Delsarte–Yudin bounds for 69 axes on ℝP² with the long-range repulsion −√r

N = 69 undirected axes in ℝ³ act as classical particles. Two at an angle θ have the distance r = sin θ. The energy E sums −√r over all 2346 pairs, and E₀ is its minimum.

Bounds are rounded outwards (lower ones down, upper ones up). Gaps come from the printed bounds.

With t = cos²θ, a pair has f(t) = −(1 − t)^(1/4). The zonal polynomials of ℝP² are P₁ = (3t − 1)/2, P₂ = (35t² − 30t + 3)/8, P₃ = (231t³ − 315t² + 105t − 5)/16, P₄ = (6435t⁴ − 12012t³ + 6930t² − 1260t + 35)/128, P₅ = (46189t⁵ − 109395t⁴ + 90090t³ − 30030t² + 3465t − 63)/256, … By the addition theorem, each structure factor S_k = 1 + (2/69) Σ_pairs P_k(t) is a sum of squares. For h = Σ c_k P_k,
E = 2380.5 c₀ − 34.5 h(1) + Σ_pairs (f − h) + 34.5 Σ_(k≥1) c_k S_k,
so E₀ ≥ 2380.5 c₀ − 34.5 h(1) if h ≤ f and c₁, c₂, … ≥ 0.

Where should h touch f? The uniform moments are ⟨t^j⟩ = 1/3, 1/5, 1/7, 1/9, 1/11, 1/13, 1/15, 1/17, 1/19, … If S₁ to S_m vanished, a particle's 68 partners would have Σ t^j = 69⟨t^j⟩ − 1 = 22, 64/5, 62/7, 20/3, 58/11, 56/13, 18/5, 52/17, 50/19, … up to j = m. Rule m, the Gauss or Radau quadrature for these sums, puts w partners at each root t of a polynomial. As f's derivatives are nonnegative, its Hermite interpolant there is an h ≤ f. Each has c_k ≥ 0, and proves E₀ ≥ 34.5 Σ w f. The last column is the rule's own 1 + Σ w P_(m+1)(t), which no real configuration can make negative. The table skips some m, and its entries are calculated from the unrounded t and w.
m | polynomial | t (w) | f(t) | lower bound | S_(m+1)
1 | 34t − 11 | 11/34 (68) | −0.9069 | −2127.7 | −25
2 | t(55t − 32) | 0 (30.19), 0.582 (37.81) | −1.000, −0.8042 | −2090.6 | −20
3 | 735t² − 610t + 59 | 0.112 (44.25), 0.718 (23.75) | −0.9708, −0.7286 | −2079.10 | −17
4 | t(1239t² − 1330t + 275) | 0 (19.27), 0.280 (32.44), 0.794 (16.29) | −1.000, −0.9213, −0.6738 | −2074.62 | −15
7 | 87945t⁴ − 156156t³ + 85470t² − 14700t + 385 | 0.032 (24.29), 0.260 (21.05), 0.600 (15.07), 0.883 (7.58) | −0.9920, −0.9273, −0.7950, −0.5849 | −2071.311 | −8.6
8 | t(133705t⁴ − 265980t³ + 174174t² − 41580t + 2625) | 0 (10.94), 0.097 (20.72), 0.348 (17.39), 0.652 (12.37), 0.893 (6.58) | −1.000, −0.9748, −0.8986, −0.7683, −0.5724 | −2071.1340 | −5.9
9 | 184756t⁵ − 401115t⁴ + 300300t³ − 90090t² + 9240t − 147 | 0.019 (19.05), 0.165 (17.52), 0.410 (14.63), 0.680 (10.69), 0.897 (6.11) | −0.9951, −0.9560, −0.8765, −0.7520, −0.5666 | −2071.0763 | −1.7
10 | t(205751t⁵ − 461890t⁴ + 364650t³ − 120120t² + 15015t − 462) | 0 (7.06), 0.045 (15.3), 0.192 (15.58), 0.426 (13.69), 0.685 (10.34), 0.897 (6.04) | −1.000, −0.9886, −0.9481, −0.8706, −0.7490, −0.5659 | −2071.0704 | 8.2
At m = 11, the rule has a root outside (0, 1). Rule 10 has S₁₂ = 5.8, S₁₃ = −8.2, S₁₄ = 4.2, S₁₅ = −2.0, S₁₆ = 1.9.

For an explicit h of degree 4, round the nodes to 0, 0.3, 0.3, 0.8, 0.8 (doubled where h is tangent). Calculated unrounded and shown to 5 decimals, f's divided differences are
order 0: −1, −0.91469, −0.91469, −0.66874, −0.66874
order 1: 0.28436, 0.32668, 0.4919, 0.83593
order 2: 0.14104, 0.33045, 0.68805
order 3: 0.23676, 0.71519
order 4: 0.59803
h = −1 + 0.28436t + 0.14104t(t − 0.3) + 0.23676t(t − 0.3)² + 0.59803t(t − 0.3)²(t − 0.8)
= −1 + 0.2203t + 0.33986t² − 0.60048t³ + 0.59803t⁴
= −0.87793 + 0.29676 P₁ + 0.09126 P₂ + 0.03573 P₃ + 0.0119 P₄.
Here f − h = t(t − 0.3)²(t − 0.8)² f⁽⁵⁾(ξ)/120 ≥ 0, h(1) = −0.4423 and E₀ ≥ −2074.7.

Rule 10 violates S₁₃ ≥ 0. Linear programs go further, with h ≤ f proved in interval arithmetic.
degree | k > 10 held at S_k ≈ 0 | nearest shells t (w) with w ≥ 0.01, uncertified | lower bound | next S_k ≤ −0.002 (k ≤ 30) | seconds
13 | 13 | 0.433 (12.89), 0.687 (10.21), 0.898 (6.02) | −2071.0695 | S₁₄ = −6.1 | 0.04
14 | 13, 14 | 0.463 (8.8), 0.689 (9.93), 0.898 (6) | −2071.0684 | S₁₅ = −4.7 | 0.06
15 | 12, 13, 14, 15 | 0.539 (4.06), 0.695 (9.18), 0.898 (5.96) | −2071.0661 | S₁₆ = −3.9 | 0.06
16 | 12, 13, 14, 15, 16 | 0.6 (4.16), 0.705 (7.68), 0.898 (5.92) | −2071.0638 | S₁₇ = −2.9 | 0.06
30 | 12, 13, 14, 15, 16, 17, 18, 21, 24, 25, 26, 27, 28 | 0.637 (5.6), 0.718 (5.57), 0.899 (5.88) | −2071.0624 | – | 0.09

The best of 1000 numerical descents has, numerically, the point group D3d, 15 kinds of site and the Delaunay coordinations 5 (×6), 6 (×63), with t from 9×10⁻⁵ to 0.916. Its verified energy gives −2071.0624 ≤ E₀ ≤ −2071.0354. Random positions average −2050.45, so the correlation energy (the amount that the upper bound saves) is 20.59. Relative to the correlation energy, the gap is 275% at degree 1, 95% at 2, 39% at 3, 17% at 4, 1.3% at 7, 0.48% at 8, 0.20% at 9, 0.17% at 10, 0.17% at 13, 0.16% at 14, 0.15% at 15, 0.14% at 16 and 0.13% at 30.

Of the remaining gap of 0.0270, Σ (f − h) supplies 41.8% (all shares are uncertified, and from unrounded values). Here the trial's pairs are assigned to the relaxed optimum's nearest shell in t, for the first 7 of 12:
r | partners, relaxed | partners, trial | share of gap
0.318 | 5.88 | 5.91 | 39.8%
0.531 | 5.57 | 6.35 | 1.9%
0.602 | 5.60 | 4.87 | 0.1%
0.706 | 0.28 | 1.39 | under 0.1%
0.756 | 10.4 | 9.65 | under 0.1%
0.823 | 4.68 | 4 | under 0.1%
0.887 | 2.75 | 3.83 | under 0.1%
The S_k supply 58.2%, with 23.5% from those that the next table leaves out. Forbidding P_k at degree 30 adds the last column to the relative gap. A 0 means zero within the solvers' tolerance.
k | c_k | relaxed S_k | trial S_k | share of gap | loss
1 | 0.307 | 0 | 7.3×10⁻⁸ | under 0.1% | 1100%
2 | 0.106 | 0 | 1.5×10⁻⁵ | 0.2% | 223%
8 | 0.00150 | 0 | 0.083 | 16.0% | 1.0%
9 | 0.000375 | 0 | 0.13 | 6.3% | 0.29%
10 | 0 | 0.58 | 1.2 | 0% | 0
11 | 0 | 8.7 | 7.0 | 0% | 0
12 | 0.000115 | 0 | 0.45 | 6.6% | 0.018%
13 | 0.000199 | 0 | 0.22 | 5.6% | 0.025%

No slack term can exceed the gap, so a ground state has every r ≥ 0.15 (by interval bounds on the last f − h; the trial's least is 0.290) and S₁ ≤ 0.0270/(34.5c₁) ≤ 0.0026.